Delsarte–Yudin and Cohn–Woo three-point bounds for 33 particles on the sphere S¹⁰ with the Gaussian core exp(−3r²)

N = 33 classical particles lie on the unit sphere in ℝ¹¹, and r is the chord between two. The energy E sums exp(−3r²) over all 528 pairs, and E₀ is its minimum.

Bounds are rounded outwards (lower ones down, upper ones up). The percentages that pairs and triples leave or close come from the printed bounds, and shares of the slack are rounded so that they add up.

With t = x·y = 1 − r²/2, a pair has f(t) = exp(6t − 6). The zonal polynomials of S¹⁰ are P₁ = t, P₂ = (11t² − 1)/10, P₃ = (13t³ − 3t)/10, P₄ = (65t⁴ − 26t² + 1)/40, … By the addition theorem, each structure factor S_k = 1 + (2/33) Σ_pairs P_k(t) is a sum of squares. For h = Σ c_k P_k,
E = 544.5 c₀ − 16.5 h(1) + Σ_pairs (f − h) + 16.5 Σ_(k≥1) c_k S_k,
so E₀ ≥ 544.5 c₀ − 16.5 h(1) if h ≤ f and c₁, c₂, … ≥ 0.

Where should h touch f? The uniform moments are ⟨t^j⟩ = 0, 1/11, 0, 3/143, … If S₁ to S_m vanished, a particle's 32 partners would have Σ t^j = 33⟨t^j⟩ − 1 = −1, 2, −1, −4/13, … up to j = m. Rule m, the Gauss or Radau quadrature for these sums, puts w partners at each root t of a polynomial. As f's derivatives are nonnegative, its Hermite interpolant there is an h ≤ f. Each has c_k ≥ 0, and proves E₀ ≥ 16.5 Σ w f. The last column is the rule's own 1 + Σ w P_(m+1)(t), which no real configuration can make negative. All entries are calculated from the unrounded t and w.
m | polynomial | t (w) | f(t) | lower bound | S_(m+1)
1 | 32t + 1 | −1/32 (32) | 0.002055 | 1.085 | −2.2
2 | (t + 1)(31t − 1) | −1 (1.97), 1/31 (30.03) | 6.144×10⁻⁶, 0.003008 | 1.490 | −1.3
3 | 21t² + 10t − 1 | −0.561 (5.75), 0.085 (26.25) | 8.555×10⁻⁵, 0.004125 | 1.794 | 1.4
At m = 4, the rule has a root outside (−1, 1). Rule 3 has S₅ = 1.4, S₆ = 0.73, S₇ = 0.88, S₈ = 1.1, S₉ = 1.0, and nothing negative up to k = 16, so by duality those degrees add nothing.

For an explicit h of degree 3, round the nodes to −0.6, −0.6, 0.1, 0.1 (doubled where h is tangent). Calculated unrounded and shown to 6 decimals, f's divided differences are
order 0: 0.000068, 0.000068, 0.004517, 0.004517
order 1: 0.000406, 0.006356, 0.027099
order 2: 0.008499, 0.029634
order 3: 0.030194
h = 0.000068 + 0.000406(t + 0.6) + 0.008499(t + 0.6)² + 0.030194(t + 0.6)²(t − 0.1)
= 0.002284 + 0.017851t + 0.041712t² + 0.030194t³
= 0.006076 + 0.024819 P₁ + 0.03792 P₂ + 0.023226 P₃.
Here f − h = (t + 0.6)²(t − 0.1)² f⁽⁴⁾(ξ)/24 ≥ 0, h(1) = 0.092041 and E₀ ≥ 1.78.

Could real particles follow rule 3? Call its shells A, B. The polynomials ℓ_a = Σ ℓ_ak P_k that are 1 on shell a and 0 on the others are 0.1314 − 1.5481 P₁, 0.8686 + 1.5481 P₁. Sums of their products would be uniform averages, so a pair in shell c, at t, would carry 33 Σ ℓ_ak ℓ_bk P_k(t)/n_k − ℓ_a(1)δ_bc − ℓ_b(1)δ_ac triangles with the other sides a and b, where n_k = 1, 11 counts harmonics. The table uses the unrounded t and ℓ.
ab on c | Gram determinant | count
AA on A | −0.298 | −0.631
AB on A | 0.417 | 5.384
BB on A | 0.663 | 20.863
AA on B | 0.417 | 1.18
AB on B | 0.663 | 4.573
BB on B | 0.98 | 20.674
The count is negative for AA on A. About one particle, each of its B partners would see others at azimuthal cosines −0.572 (×4.573), 0.078 (×20.674), so (from the unrounded values) their structure factors on S⁹ would start 0, 0, 0.2, 1.42, 1.41, 0.72.

For three distinct particles x, y, z let u = x·y, v = x·z, p = y·z − uv and q = (1 − u²)(1 − v²). The zonal polynomials of the azimuths about x become Q₀ = 1, Q₁ = p, Q₂ = (10p² − q)/9, Q₃ = (4p³ − pq)/3, Q₄ = (56p⁴ − 24p²q + q²)/33, Q₅ = (224p⁵ − 140p³q + 15pq²)/99, … Averaged over triples, M_k[i, j] = 31⟨u^i v^j Q_k⟩ + ⟨u^(i+j) (1 − u²)^k⟩ is positive semidefinite, by the same addition theorem, and the Gram determinant requires q ≥ p². A semidefinite program adds this up to total degree D, and interval arithmetic verifies its bound.
D | moments | nearest shells t (w) with w > 0.06, uncertified | lower bound | seconds
6 | 22 | −1 (0.1), −0.54 (5.6), 0.01 (5.7), 0.1 (20.6) | 1.818 | 0.3
8 | 40 | −0.64 (2.8), −0.37 (4.2), 0.09 (24.8), 0.48 (0.1) | 1.8928 | 0.8
10 | 66 | −0.77 (0.4), −0.51 (5.2), −0.08 (5.5), 0.12 (20.7) | 1.9113 | 0.8
12 | 101 | −0.83 (0.1), −0.53 (5.6), −0.28 (0.7), 0.01 (10.9), 0.14 (14.8) | 1.9145 | 2.9
14 | 146 | −0.52 (5.9), −0.02 (7.9), 0.13 (18.1) | 1.9149 | 4.2
16 | 203 | −0.52 (5.9), 0.01 (11.4), 0.14 (14.6) | 1.9156 | 11
At D = 14 and 16 the partners aren't all resolved into sharp shells. Each t is a group's mean, and the rms spread about the means is 0.04 and 0.04.

The best of 1000 numerical descents has, numerically, 11 kinds of site, with t from −0.725 to 0.205. Its verified energy gives 1.9156 ≤ E₀ ≤ 1.9546. Pairs alone leave 8.2% of the upper bound. Triples close 14.9% of that at D = 6, 61.5% at D = 8, 73.0% at D = 10, 75.0% at D = 12, 75.3% at D = 14 and 75.7% at D = 16, leaving 2.0%.

At D = 8 the gain over pairs (uncertified) falls to 39% without M₀, 25% without M₁ and 71% without M₂. It stays above 95% without any one of q ≥ p², M₃ and M₄. At D = 16, S₁ to S₅ are 0, 0.0067, 0.15, 1.4, 1.3 in the relaxed optimum (where 0 means under 10⁻⁴) and 0.00020, 0.0092, 0.27, 1.2, 1.4 in the trial. On the trial, the certificate's slack comes from penalized triangles (69%), M₁ (11%), M₂ (11%), M₀ (8%) and smaller terms (1%).